Certifying the spin gap of pentalene in the Pariser–Parr–Pople model

The molecule is C₈H₆, with the SMILES C1=CC2=CC=CC2=C1. Its eight carbons, numbered in that order, have one π orbital each, and the nine bonds are 1–2–…–8, 1–8 and 3–7. The Hamiltonian is H = −Σ tᵢⱼhᵢⱼ + U Σ nᵢ↑nᵢ↓ + Σ Vᵢⱼ(nᵢ − 1)(nⱼ − 1), where hᵢⱼ = Σσ (c†ᵢσ cⱼσ + h.c.) hops along a bond. The hopping tᵢⱼ is 2.2 eV on 3–7, and 2.4 eV on the other bonds, with U = 11.26 eV. The geometry is idealized as flat, with bonds of 1.4 Å and regular rings. The last sum has each pair of atoms once. At r Å apart, Vᵢⱼ is Ohno's form U/√(1 + (Ur/14.4)²) rounded to 0.01 eV, which at the shortest distances gives 7.59 eV at 1.40 Å, 5.54 eV at 2.265 Å and 4.87 eV at 2.663 Å.

For eight π electrons in this finite lattice model, E(S) is the lowest energy with total spin S. Which spin lies lowest, and by how much?

Bounds are rounded outwards (lower ones down, upper ones up). Gaps and percentages come from the rounded numbers.

The Hückel levels are −5.53524, −3.39411, −2.46791, −1.04524, 0, 3.39411, 4.38048 and 4.66791 eV, so eight free electrons close a shell below a gap of 1.04524 eV. Atom by atom, the frontier orbitals are (0.51, 0.11, −0.46, 0.11, 0.51, 0.11, −0.46, 0.11) at −1.04524 eV and (0, 0.50, 0, −0.50, 0, 0.50, 0, −0.50) at 0 eV. The odd ring on atoms 1, 2, 3, 7 and 8 puts the graph outside Lieb's theorem. The table has the first four of the five possible spins.

S | multiplets | free electrons | E(S) ≤ (numerical eigenvector)
0 | 1,764 | −24.89 | −17.545
1 | 2,352 | −23.84 | −16.995
2 | 720 | −17.98 | −12.079
3 | 63 | −10.20 | −6.971

The trial states suggest Δ = E(1) − E(0) ≈ 0.550 eV, but a positive lower bound on Δ needs a lower bound on E(1) above −17.545 eV. We minimize ⟨H⟩ over moments for which ⟨A†B⟩ is a positive semidefinite matrix, and verify the dual solution in interval arithmetic. The sector enters as ⟨A†Z⟩ = 0 for Z = Σnᵢ − 8 and the total Sᶻ − S and S⁺, which annihilate a multiplet's top state. Moments are averaged over the four permutations of the atoms that preserve H. Rung 0 draws A and B from 1, cᵢσ, nᵢ, nᵢ↑nᵢ↓, cᵢ↑cᵢ↓ and the spins Sᵢ, and each later rung adds a family, all together with adjoints, spin-rotated images and i ↔ j.

rung | added | moments | seconds | E(0) ≥ | E(1) ≥ | Δ ≥ | Δ ≤
0 | – | 71 and 124 | 0.2 | −24.251 | −23.780 | −6.235 | 7.256
1 | nᵢ↓cᵢ↑ on the 8 atoms | 96 and 174 | 0.3 | −21.207 | −20.208 | −2.663 | 4.212
2 | c†c and cc on all 28 pairs (the D, Q and G conditions) | 399 and 954 | 9.1 | −17.968 | −17.221 | 0.324 | 0.973
3 | Sᶻᵢcⱼ↑ + S⁻ᵢcⱼ↓ on the 9 bonds | 464 and 1084 | 9.5 | −17.961 | −17.220 | 0.325 | 0.966
4 | nᵢcⱼ↑ on the 9 bonds | 583 and 1328 | 11 | −17.918 | −17.210 | 0.335 | 0.923
5 | c†ⱼ↓cᵢ↑cᵢ↓ on the 9 bonds | 750 and 1662 | 15 | −17.901 | −17.207 | 0.338 | 0.906
6 | Sᶻᵢcₖ↑ + S⁻ᵢcₖ↓ on the 12 pairs i, k two bonds apart | 1014 and 2251 | 26 | −17.821 | −17.194 | 0.351 | 0.826

Rung 2 is the first to prove Δ > 0, and the last bracket is 86% as wide as the expected gap. For the other spins, rung 1 without the condition on S⁺ gives E(S) ≥ −15.254 eV for all S ≥ 2. So the ground state is a singlet, and these bounds put every other spin at least 0.351 eV higher. Here the sectors are small enough for verified Cholesky factorizations of H − E. With the numerical eigenvectors they give −17.5452 ≤ E(0) ≤ −17.5451 eV and −16.9952 ≤ E(1) ≤ −16.9951 eV, so 0.5499 ≤ Δ ≤ 0.5501 eV. The differences of each rung's two lower bounds, 0.999, 0.747, 0.741, 0.708, 0.694 and 0.627 eV from rung 1 on, are only estimates. At rung 5, a rotation-invariant mixture with only ⟨S²⟩ ≥ 2 has 750 moments and gives E(1) ≥ −17.488 eV, a loss of 0.281 eV. Keeping Sᶻ = 1 but dropping the condition on S⁺ gives −17.211 eV, a loss of 0.004 eV.

Some uncertified moments at rung 6, beside the symmetry-averaged trial states', are:

moment | S = 0, optimum | S = 0, trial | S = 1, optimum | S = 1, trial
⟨Sᶻ₁⟩ | 0.000 | 0.000 | 0.128 | 0.126
⟨Sᶻ₂⟩ | 0.000 | 0.000 | 0.134 | 0.134
⟨Sᶻ₃⟩ | 0.000 | 0.000 | 0.103 | 0.106
⟨h₁₂⟩ | 1.199 | 1.250 | 1.126 | 1.139
⟨h₂₃⟩ | 1.021 | 0.986 | 1.104 | 1.116
⟨h₃₇⟩ | 0.887 | 1.062 | 0.523 | 0.504
electrons per orbital at −3.39411 | 1.936 | 1.956 | 1.919 | 1.923
electrons per orbital at −2.46791 | 1.872 | 1.863 | 1.911 | 1.932
electrons per orbital at −1.04524 | 1.660 | 1.927 | 1.032 | 1.024
electrons per orbital at 0.00000 | 0.414 | 0.169 | 1.015 | 1.017